An electron in a hexagonal nanocrystal with 24 facets

In nm, the crystal is cut out by x ≤ 6, x − z ≤ 11, x + z ≤ 8 and 2x + z ≤ 13, with their images under rotations by 60° about z. Bound the lowest eigenvalue λ of the continuum −∇² with hard walls, and the confinement energy 38.1λ/m meV for an effective mass of m = 0.2 electron masses.

Bounds are rounded outwards (lower ones down, upper ones up). Gaps, percentages and energies in meV come from the printed bounds.

facet | copies | corners | area | distance from (0, 0, −3/2) | copies×area/distance
x = 6 | 6 | (6, −2√3, −5), (6, 2√3, −5), (6, 2√3, 1), (6, −2√3, 1) | 24√3 | 6 | 24√3
x − z = 11 | 6 | (0, 0, −11), (6, 2√3, −5), (6, −2√3, −5) | 12√6 | 19√2/4 | 288√3/19
x + z = 8 | 6 | (5, −5√3/3, 3), (5, 5√3/3, 3), (0, 0, 8) | 25√6/3 | 19√2/4 | 200√3/19
2x + z = 13 | 6 | (6, −2√3, 1), (6, 2√3, 1), (5, 5√3/3, 3), (5, −5√3/3, 3) | 11√15/3 | 29√5/10 | 220√3/29

The volume is 288√3 + 228√3 + 475√3/3 + 319√3/3 = 2342√3/3, and a ball of that volume has a lower level (Faber–Krahn), so λ ≥ 0.2097. A trial state that is constant on scaled copies of the surface gives λ ≤ π²Σ(area/distance)/(3×volume) ≈ π²×99.195/(3×1352.2), at most 0.2414.

The section at height z has the area S = 242√3 + 44√3 z + 2√3 z² for −11 ≤ z ≤ −5, 72√3 for −5 ≤ z ≤ 1, 169√3/2 − 13√3 z + √3 z²/2 for 1 ≤ z ≤ 3 and 128√3 − 32√3 z + 2√3 z² for 3 ≤ z ≤ 8. By Faber–Krahn in the plane it costs at least V = (2.4048255…)²π/S, so the lowest level of −f″ + Vf is a lower bound. With each slab's least V, integrate −f″ + Vf = 0.195f downwards from f(8) = 0:

down to z | largest S | V ≥ | −f′/f
7 | 3.464 | 5.24 | 2.30
6 | 13.86 | 1.31 | 1.15
5 | 31.18 | 0.582 | 0.740
4 | 55.43 | 0.327 | 0.507
3 | 86.60 | 0.209 | 0.346
2 | 104.8 | 0.173 | 0.240
1 | 124.7 | 0.145 | 0.152
0 | 124.7 | 0.145 | 0.088
−1 | 124.7 | 0.145 | 0.034
−2 | 124.7 | 0.145 | −0.016
−3 | 124.7 | 0.145 | −0.068
−4 | 124.7 | 0.145 | −0.128
−5 | 124.7 | 0.145 | −0.206
−6 | 124.7 | 0.145 | −0.325
−7 | 86.60 | 0.209 | −0.459
−8 | 55.43 | 0.327 | −0.594
−9 | 31.18 | 0.582 | −0.528
−10 | 13.86 | 1.31 | 0.493
−11 | 3.464 | 5.24 | 2.21

With no node, λ ≥ 0.195. Among states even under x → −x and y → −y, Liu's Crouzeix–Raviart bound (11254 faces) puts the first two levels above 0.202 and 0.354. Given the second, Lehmann–Goerisch turns each Ritz upper bound into a lower one, here with polynomials on 43 tetrahedra:

degree | functions | lower | upper | gap/upper | time
2 | 51 | 0.204 | 0.228 | 11% | 10 ms
3 | 178 | 0.21788 | 0.21860 | 0.33% | 30 ms
4 | 430 | 0.21823 | 0.21843 | 0.092% | 50 ms
6 | 1481 | 0.218341 | 0.218374 | 0.015% | 0.3 s

With 0.218341 ≤ λ ≤ 0.218374, the energy is 41.5939 to 41.6003 meV, of which Faber–Krahn proves 96% and the slices 89%. The lowest level that is odd under x → −x lies in [0.4643, 0.4656], by the same method, so it is 46.84 to 47.11 meV higher.